Ground-state bootstrap of a circuit of four Josephson junctions on three islands

Superconducting islands 1, 2 and 3 and the ground, 0, are joined by the junctions 1–3, 2–0, 2–3 and 3–0. A junction of the default area, 1, has capacitance C and Josephson energy 4, in units of e²/2C. A further capacitance 2C joins each of 1–0, 2–0 and 3–0. H = 4nᵀc⁻¹n + V, where c is the capacitance matrix in units of C, nⱼ = −i ∂/∂φⱼ counts Cooper pairs, with no cut-off, and
  V = −4 cos φ₂ − 4 cos φ₃ − 4 cos(φ₁ − φ₃) − 4 cos(φ₂ − φ₃).
Bound the ground energy E₀ on both sides.

Bounds, including derived ones, are rounded outwards (lower ones down, upper ones up). Gaps and growth factors come from the printed numbers.

Here c = [3, 0, −1; 0, 4, −1; −1, −1, 5], so the charging energy is (76n₁² + 8n₁n₂ + 32n₁n₃ + 56n₂² + 24n₂n₃ + 48n₃²)/53. The ground state is invariant under (φ₁, φ₂, φ₃) → (−φ₁, −φ₂, −φ₃). For an angle θ, write i[H, θ] = 2κm with [θ, m] = i, and V′ = i[m, V]. The stationarity of m sin tθ is the recursion 2κt⟨m cos tθ m⟩ = ⟨V′ sin tθ⟩ − ½κt³⟨cos tθ⟩. For instance, at t = 1:
  θ = φ₁ − φ₃: κ = 92/53, m = (15n₁ − 2n₂ − 8n₃)/23, V′ = (−8 sin φ₂ − 32 sin φ₃ + 92 sin(φ₁ − φ₃) + 24 sin(φ₂ − φ₃))/23
    ⟨m cos θ m⟩ = (1219 + 424⟨cos φ₁⟩ − 529⟨cos(φ₁ − φ₃)⟩ + 318⟨cos(φ₁ − φ₂)⟩ + 106⟨cos(φ₁ + φ₂ − φ₃)⟩ − 424⟨cos(φ₁ − 2φ₃)⟩ − 106⟨cos(φ₁ − φ₂ − φ₃)⟩ − 1219⟨cos(2φ₁ − 2φ₃)⟩ − 318⟨cos(φ₁ + φ₂ − 2φ₃)⟩)/2116
  θ = φ₂: κ = 56/53, m = (n₁ + 14n₂ + 3n₃)/14, V′ = (28 sin φ₂ + 6 sin φ₃ − 4 sin(φ₁ − φ₃) + 22 sin(φ₂ − φ₃))/7
    ⟨m cos θ m⟩ = (742 − 196⟨cos φ₂⟩ + 583⟨cos φ₃⟩ − 742⟨cos 2φ₂⟩ − 159⟨cos(φ₂ + φ₃)⟩ + 159⟨cos(φ₂ − φ₃)⟩ + 106⟨cos(φ₁ + φ₂ − φ₃)⟩ − 106⟨cos(φ₁ − φ₂ − φ₃)⟩ − 583⟨cos(2φ₂ − φ₃)⟩)/784

For a real periodic F, H is the local energy ε = (H exp F)/exp F plus a positive form in the operators ∂ⱼ − ∂ⱼF. Take
  F = 1.2 cos φ₂ + cos φ₃ + 0.8 cos(φ₁ − φ₃) + 0.7 cos(φ₂ − φ₃)
  ∂₁F = −0.8 sin(φ₁ − φ₃)
  ∂₂F = −1.2 sin φ₂ − 0.7 sin(φ₂ − φ₃)
  ∂₃F = −sin φ₃ + 0.8 sin(φ₁ − φ₃) + 0.7 sin(φ₂ − φ₃)
  ε = (−2834 − 640 cos φ₁ − 4250 cos φ₂ − 5024 cos φ₃ − 3460 cos(φ₁ − φ₃) − 336 cos(φ₁ − φ₂) + 1008 cos 2φ₂ + 360 cos(φ₂ + φ₃) − 4260 cos(φ₂ − φ₃) + 600 cos 2φ₃ − 192 cos(φ₁ + φ₂ − φ₃) + 640 cos(φ₁ − 2φ₃) + 192 cos(φ₁ − φ₂ − φ₃) + 924 cos(2φ₂ − φ₃) + 630 cos(φ₂ − 2φ₃) + 736 cos(2φ₁ − 2φ₃) + 336 cos(φ₁ + φ₂ − 2φ₃) + 490 cos(2φ₂ − 2φ₃))/1325
A sum of squares proves ε ≥ −11.65, so E₀ ≥ −11.65.

At level L, an operator O combines products of up to L of V's exponentials, and of up to L − 1 with one nⱼ. Every state has ⟨O†O⟩ ≥ 0, and the ground state is stationary and has ⟨O†[H, O]⟩ ≥ 0 too. The least and greatest ⟨H⟩ that they allow bound E₀, by exactly checked semidefinite duals. The gap is from the lower bound to the best trial energy, relative to the zero-point energy, E₀ − min V ≈ 5.18.

L | operators | lower, from ⟨O†O⟩ alone | lower | upper | gap | seconds
1 | 12 | −11.23 | −11.17 | none | 0.067 | 0.1
2 | 62 | −10.844 | −10.8285 | −9.76 | 0.0011 | 7

Trial states give E₀ ≤ −10.28 (a product state) and E₀ ≤ −10.8229 (all |nⱼ| ≤ 9). With constraints left out at level 2:

restriction | lower | distance from the best trial energy grows by
no exponential multiplies an nⱼ | −10.890 | ×12
only multiples of one term's angle | −10.8298 | ×1.2
⟨O†[H, O]⟩ ≥ 0 only at level 1, stationarity kept | −10.844 | ×3.8
no product of two exponentials | −10.855 | ×5.7
no new operator uses φ₁ − φ₃ | −10.96 | ×24

The constraints bound other means too. The last two columns are uncertified.

mean of | certified at level 2, with ⟨H⟩ ≤ the trial energy | an optimum of ⟨O†O⟩ ≥ 0 at level 1 | product state
cos(φ₁ − φ₃) | [0.7678, 0.7759] | 0.78 | 0.69
cos φ₂ | [0.8524, 0.8539] | 0.85 | 0.87
cos(φ₂ − φ₃) | [0.8242, 0.8257] | 0.83 | 0.78
cos φ₃ | [0.8661, 0.8676] | 0.87 | 0.90
n₁² | [0.502, 0.527] | 0.41 | 0.48
n₁n₂ | [−0.0138, −0.0079] | −0.0084 | 0 within 10⁻⁴
n₃² | [1.2218, 1.2314] | 1.04 | 1.14

O = −0.4 sin φ₂ − sin φ₃ − 0.7 sin(φ₁ − φ₃) + 0.1 sin(φ₂ − φ₃) has zero mean, ⟨O[H, O]⟩ ≤ 0.955 and ⟨O²⟩ ≥ 0.38, so E₁ − E₀ ≤ 2.514 (diagonalization gives 2.242). With a flux phase of π on junction 2–3 instead, level 2 and a trial state put E₀ in [−6.101, −6.079], higher by at least 4.72. The harmonic approximation min V + ½Σω, with min V ≈ −16 and ω ≈ 2.46, 3.81, 4.60, gives −10.565, which is provably too high.